Testing the largest local energy for a well between two plateaus

A particle on the line has H = −d²/dx² + V with V = 8 tanh⁴x − (1/2) tanh²x + 9 tanh x (ħ²/2m = 1). E₀ is its lowest energy. Put t = tanh x ∈ (−1, 1), so that t′ = 1 − t² and V = 8t⁴ − t²/2 + 9t, which tends to −3/2 on the left and 33/2 on the right. Let φ > 0 have −φ′/φ = W, where W = 4t + 3. Prove or refute the claim E₀ ≤ sup Hφ/φ.

Bounds are rounded outwards (lower ones down, upper ones up). Gaps and percentages come from the rounded numbers as printed.

The local energy is U = Hφ/φ = V + W′ − W². Here
  W′ = 4 − 4t² and W² = 16t² + 24t + 9
  U = 8t⁴ − 41t²/2 − 15t − 5
  −41/20 − U = −8t⁴ + 41t²/2 + 15t + 59/20 = (t + 5/12)²[(t + 1)(44/3 − 8t) + 2/3] + (t + 115/216)² + 1051/233280 ≥ 0
so sup U ≤ −41/20 = −2.05. As W runs from −1 to 7, φ decays and its energy is an average of U, and the claim is true.

The other half of Barta's inequality, E₀ ≥ inf U, holds for any other W too, and needs no decay. With W = kt² + bt + a, U = (8 − k²)t⁴ − (2bk + 2k)t³ − (2ak + b² + b + 1/2)t² + (−2ab + 2k + 9)t + b − a², and inf U is largest near a = 1.86, b = 0.849 and k = −2.11. For W = −21t²/10 + 13t/15 + 28/15,
  W′ = 21t³/5 − 13t²/15 − 21t/5 + 13/15 and W² = 441t⁴/100 − 91t³/25 − 319t²/45 + 728t/225 + 784/225
  U = 359t⁴/100 + 196t³/25 + 103t²/18 + 352t/225 − 589/225
  U + 1381/500 = (359/100)(t² + 392t/359 + 1/5)² + (8/1575)(t − 7/20)² + 254t²/314125 ≥ 0
so E₀ ≥ −1381/500 = −2.762.

Upper bound. Take ψ = χ = e^(−3x) sech⁴x, so that ψ′/χ = −4t − 3. Averaging over the normalized χ², (n + 8)⟨tⁿ⁺¹⟩ = n⟨tⁿ⁻¹⟩ − 6⟨tⁿ⟩, so ⟨t⟩ = −3/4, ⟨t²⟩ = 11/18 and ⟨t⁴⟩ = 74/165. Then
  kinetic = ⟨16t² + 24t + 9⟩ = 88/9 − 18 + 9 = 7/9
  potential = ⟨8t⁴ − t²/2 + 9t⟩ = 592/165 − 11/36 − 27/4 = −3433/990
and E₀ ≤ 7/9 − 3433/990 = −2663/990 < −2.689.

So −2.762 ≤ E₀ ≤ −2.689, a gap of 6.0% of the binding energy (1.22 below the continuum at −3/2). Numerically (uncertified) E₀ ≈ −2.7161. On the same scale the lower bound misses it by 3.8%, and the upper bounds −2.050 and −2.689 by 55% and 2.2%.